Fermions at fillings 1/5, 3/8 and 4/5 of the lowest Landau level, with dipolar repulsion

Spin-polarized fermions on the infinite plane are confined to the lowest Landau level, with ν particles per flux quantum. Lengths are in magnetic lengths. Parallel dipoles stand side by side in a frozen Gaussian transverse state with oscillator length 0.2. The net contact term is tuned to zero, and the rest falls as 1/r³. The pair potential is v(r) = (4/√π) ∫₀^∞ s² exp(−s²r²) ds/(1 + 0.08s²)^(3/2). We bound ε, the least interaction energy per particle less the uniform mean field, in this projected model.

Bounds are rounded outwards: lower ones and their terms down, and upper ones (the trial states' energies) up. Gaps and percentages come from the printed numbers.

The guiding centres Rⱼ have a structure factor s = ⟨|Σⱼ exp(ik·Rⱼ)|²⟩/N ≥ 0, averaged over angles and without the mean density's peak. Write x = k² and [f] = ∫s f exp(−x/2) dx. A particle has on average aₘ = 2ν − 2(−1)ᵐ + [Lₘ] ≥ 0 partners of relative angular momentum m, with Laguerre's Lₘ(x). The statistics make aₘ = 0 for even m. Pairs of holes can't be negative in number either, so aₘ ≥ 8 − 4/ν for odd m. With U = v̂/(4π), ε = ε₀ + [U]/2, where ε₀ = −½∫U exp(−x/2) dx = −1.496999, rounded down. Since s ≥ 0, any W ≤ U has [W] ≤ [U]. A certificate is a W whose moment the constraints bound from below. Interval arithmetic proves each inequality for all x > 0.

Those are the pair constraints. For three-fermion operators O, ⟨O†O + OO†⟩ ≥ 0 gives matrix conditions on the same unknowns. T2 is for a pair with odd m and a hole with angular momentum j about it, up to some m + j. Its diagonal is aₘ/4 + [ψ] ≥ 1, where ψ = 2(i!/(i + l)!) xˡ Lᵢ⁽ˡ⁾(x)² exp(−x/2), i = min(m, j) and l = |m − j|. T1 is for three particles, up to some total angular momentum, and starts with 3a₁ + a₃ ≥ 16 − 16/(3ν).

ν = 1/5.
W = 1.572L₀ + 0.124L₁ + 0.024L₂ + 0.006L₃ = 1.726 − 0.19x + 0.042x²/2 − 0.006x³/6 ≤ U

x | 0.5 | 1 | 1.8 | 4 | 7.6 | 10 | 15
U | 1.678 | 1.565 | 1.446 | 1.248 | 1.062 | 0.977 | 0.848
W | 1.636 | 1.556 | 1.446 | 1.238 | 1.056 | 0.926 | 0.226

So [W] = 2.932 − 3.452ν + 0.124a₁ + 0.006a₃, and ε ≥ −1.496999 + 1.120800 = −0.376199.

ν = 3/8.
W = 1.55L₀ + 0.112L₁ + 0.018L₂ + 0.004L₃ = 1.684 − 0.16x + 0.03x²/2 − 0.004x³/6 ≤ U

x | 0.5 | 1 | 2 | 2.7 | 4 | 8 | 15
U | 1.678 | 1.565 | 1.423 | 1.351 | 1.248 | 1.046 | 0.848
W | 1.608 | 1.538 | 1.419 | 1.348 | 1.241 | 1.023 | 0.409

So [W] ≥ 1.64811 + 0.1a₁ + 0.004(3a₁ + a₃ − 16/9), and ε ≥ −1.49700 + 0.82405 = −0.67295.

ν = 4/5. Use the first certificate again.

So [W] = 0.5604 + 0.124(a₁ − 3) + 0.006(a₃ − 3), and ε ≥ −1.496999 + 0.280200 = −1.216799.

Upper bounds come from Hartree–Fock states. Uniform occupation gives νε₀, and each density wave adds its direct energy less its exchange. Each crystal starts as named and is iterated towards self-consistency, which changes its pattern where marked.

State | ν = 1/5 | ν = 3/8 | ν = 4/5
uniform occupation | −0.29939 | −0.5613 | −1.19759
stripes | −0.35236 (period 4.3) | −0.6225 (period 3.8) | −1.21083 (period 4.3)
triangular Wigner crystal | −0.36745 | −0.6375 | −1.21461 (of holes)
triangular crystal of 2-particle bubbles | −0.36148 (relaxed to a honeycomb) | −0.6025 | −1.21311 (of holes, relaxed to a honeycomb)

Optimized lower bounds follow, first from the pair constraints up to a given m, and last with one group of them left out.

Constraints | ν = 1/5 | ν = 3/8 | ν = 4/5 | Time
s ≥ 0 alone | −1.49700 | −1.4970 | −1.49700 | –
m ≤ 1 | −0.40111 | −0.6798 | −1.22303 | 0.02 s
m ≤ 3 | −0.37549 | −0.6723 | −1.21663 | 0.02 s
m ≤ 5 | −0.37215 | −0.6711 | −1.21579 | 0.03 s
m ≤ 7 | −0.37171 | −0.6711 | −1.21568 | 0.03 s
m ≤ 11 | −0.37170 | −0.6705 | −1.21568 | 0.04 s
m ≤ 15 | −0.37165 | −0.6705 | −1.21566 | 0.06 s
m ≤ 19 | −0.37160 | −0.6704 | −1.21565 | 0.07 s
pairs and T1 to 15 | −0.37160 | −0.6694 | −1.21565 | 0.1 s
pairs and T2 to 4 | −0.37160 | −0.6704 | −1.21565 | 0.08 s
pairs and T2 to 10 | −0.37149 | −0.6667 | −1.21563 | 0.2 s
pairs and T1 to 15 and T2 to 16 | −0.37113 | −0.6665 | −1.21554 | 0.5 s
m ≤ 19 without the statistics' zeros | −0.37165 | −0.6720 | −1.21566 | –
m ≤ 19 without aₘ ≥ 0 | −0.48649 | −0.7076 | −1.21565 | –
m ≤ 19 without hole pairs | – | – | −1.24438 | –

With gaps relative to the best trial state's gain over uniform occupation:
At ν = 1/5, −0.37113 ≤ ε ≤ −0.36745 (5.4%); T1 and T2 close 11% of the gap that pairs leave.
At ν = 3/8, −0.6665 ≤ ε ≤ −0.6375 (38%); T1 and T2 close 12% of the gap that pairs leave.
At ν = 4/5, −1.21554 ≤ ε ≤ −1.21461 (5.5%); T1 and T2 close 11% of the gap that pairs leave.

The first amplitudes at the relaxations' optima are uncertified, and 0 means under 0.0005.

m | 1 | 3 | 5 | 7
pseudopotential Vₘ | 0.158 | 0.0269 | 0.0120 | 0.00708
ν = 1/5: aₘ with pair constraints | 0 | 0 | 0 | 0.83
with T1 and T2 | 0 | 0 | 0.26 | 1.37
in the best trial state | 0.01 | 0.17 | 0.71 | 1.38
ν = 3/8: aₘ with pair constraints | 0 | 1.37 | 4.63 | 0.57
with T1 and T2 | 0 | 2.39 | 2.20 | 1.21
in the best trial state | 0.46 | 1.80 | 2.13 | 1.34
ν = 4/5: aₘ with pair constraints | 3.00 | 3.00 | 3.00 | 3.21
with T1 and T2 | 3.00 | 3.00 | 3.07 | 3.34
in the best trial state | 3.00 | 3.04 | 3.18 | 3.34